Lower bounds from spin-reflection positivity for stilbene in the Pariser–Parr–Pople model

The molecule is C₁₄H₁₂, with the SMILES C(=Cc1ccccc1)c1ccccc1. Its 14 carbons, numbered in that order, have one π orbital each, and the 15 bonds are 1–2–…–8, 9–10–11–12–13–14, 1–9, 3–8 and 9–14. The Hamiltonian is H = −Σ tᵢⱼhᵢⱼ + U Σ nᵢ↑nᵢ↓ + Σ Vᵢⱼ(nᵢ − 1)(nⱼ − 1), where hᵢⱼ = Σσ (c†ᵢσ cⱼσ + h.c.) hops along a bond. The hopping tᵢⱼ is 2.6 eV on 1–2, 2.2 eV on 1–9 and 2–3, and 2.4 eV on the other bonds, with U = 11.26 eV. The geometry is idealized as flat, with bonds of 1.4 Å, regular rings, radial bonds from the rings and 120° angles in the chains; 9–1–2–3, 2–1–9–14 and 1–2–3–8 are trans. The last sum has each pair of atoms once. At r Å apart, Vᵢⱼ is Ohno's form U/√(1 + (Ur/14.4)²) rounded to 0.01 eV, which at the shortest distances gives 7.59 eV at 1.40 Å, 5.25 eV at 2.425 Å and 4.68 eV at 2.80 Å.

E(M) is the lowest energy of this finite lattice model with 14 π electrons and Sᶻ = M, that is, with total spin at least M. We certify these energies and the spin gap.

Bounds are rounded outwards (lower ones down, upper ones up), unless marked ≈. Differences and percentages come from the printed numbers.

Atoms 1, 3, 5, 7, 10, 12 and 14 form one sublattice, against seven in the other, and we start from half the difference, M = 0. Exchange particles and holes for the down spins, with a sign on one sublattice. A state becomes a 3432×3432 matrix W, indexed by the occupations a of seven up electrons and b of seven down holes. H acts as L(W) = TW + WT + D∘W, where T is the spinless hopping, ∘ multiplies entries, and D(a, b) = ½Σᵢⱼ Vᵢⱼ(aᵢ − bᵢ)(aⱼ − bⱼ) with Vᵢᵢ = 11.26 eV. Moving one electron from atom 1 to 2 costs D = 11.26 − 7.59 = 3.67 eV. The matrix V has no eigenvalue below 1.72 eV, so the cross term −a·Vb is minus a Gram matrix.

Replacing a Hermitian W by |W| can't raise that term and changes no other, so some lowest state has W₀ ⪰ 0 (Lieb). If W ≻ 0 and L(W) ⪰ eW, then E(0) tr(W₀W) = tr(W₀L(W)) ≥ e tr(W₀W). This matrix form of Barta's bound needs only 3432×3432 factorizations for 11,778,624 amplitudes. The Hückel levels are ±5.250, ±4.923, ±3.614, ±2.706, ±2.400 (twice) and ±1.365 eV. W = 1 has L(W) = 2T, so the lowest seven give e ≈ 2×(−22.658) = −45.316 eV. The best determinant found gives −31.12849 eV and a converged Lanczos vector −33.05700 eV. Errors below are measured from the latter, as shares of the correlation energy between the two, 1.92851 eV.

The matrix exp(−βT) is a projected spin-density-wave state, and multiplying its entries by exp(−gD), a Jastrow factor, keeps it positive (β and g are in 1/eV). With tr W² = 1 and δ = 10⁻⁷ added to the diagonal, the largest e and the Rayleigh quotient bracket E(0) (a dash is below −100):

β | g = 0 | g = 0.05 | g = 0.07
0.5 | [–, −31.4] | [−37.3, −31.8] | [−34.03, −31.6]
1 | [–, −31.2] | [−69, −32.75] | [−55, −32.94]
3 | [–, −31.0] | [–, −32.65] | [–, −32.89]

The best lower bound here, at β = 0.5 and g = 0.07, errs by 50%, and the best upper bound, at β = 1 and g = 0.07, by 6.1%. The latter state's own lower bound is worse than that of W = 1. Lanczos vectors grown from W = 1 needn't be positive, so δ is tuned for their lower bounds.

steps | least eigenvalue of W | δ | E(0) ≥ | error | E(0) ≤ | error
8 | −0.02 | 0.3 | −36.60 | 184% | −31.471 | 82%
16 | −0.002 | 0.03 | −36.94 | 201% | −33.0546 | 0.12%

After 87 Lanczos steps, W's eigenvalues begin 0.936, 0.159, 0.112, 0.108 and 0.107, and 758 of the 3432 are below 10⁻⁷. With δ = 10⁻¹⁰ it proves −33.05701 ≤ E(0) ≤ −33.05700 eV, in 170 s. Other sectors go the same way.

M | size of W | free electrons | E(M) ≥ | E(M) ≤ | E(M) − E(M − 1)
0 | 3432 | −45.316 | −33.0571 | −33.0570 | –
1 | 3003 | −42.586 | −30.5335 | −30.5333 | [2.5235, 2.5238]
2 | 2002 | −37.786 | −26.9015 | −26.9014 | [3.6318, 3.6321]
3 | 1001 | −32.986 | −23.1586 | −23.1585 | [3.7428, 3.7430]
4 | 364 | −27.574 | −18.5748 | −18.5747 | [4.5837, 4.5839]
5 | 91 | −20.346 | −13.5167 | −13.5166 | [5.0580, 5.0582]
6 | 14 | −10.500 | −6.8494 | −6.8493 | [6.6672, 6.6674]
7 | 1 | 0.000 | 0.0000 | 0.0000 | [6.8493, 6.8494]

So the ground state is a singlet, and the lowest state of higher spin is 2.5235 to 2.5238 eV above it, against 2.730 eV for free electrons.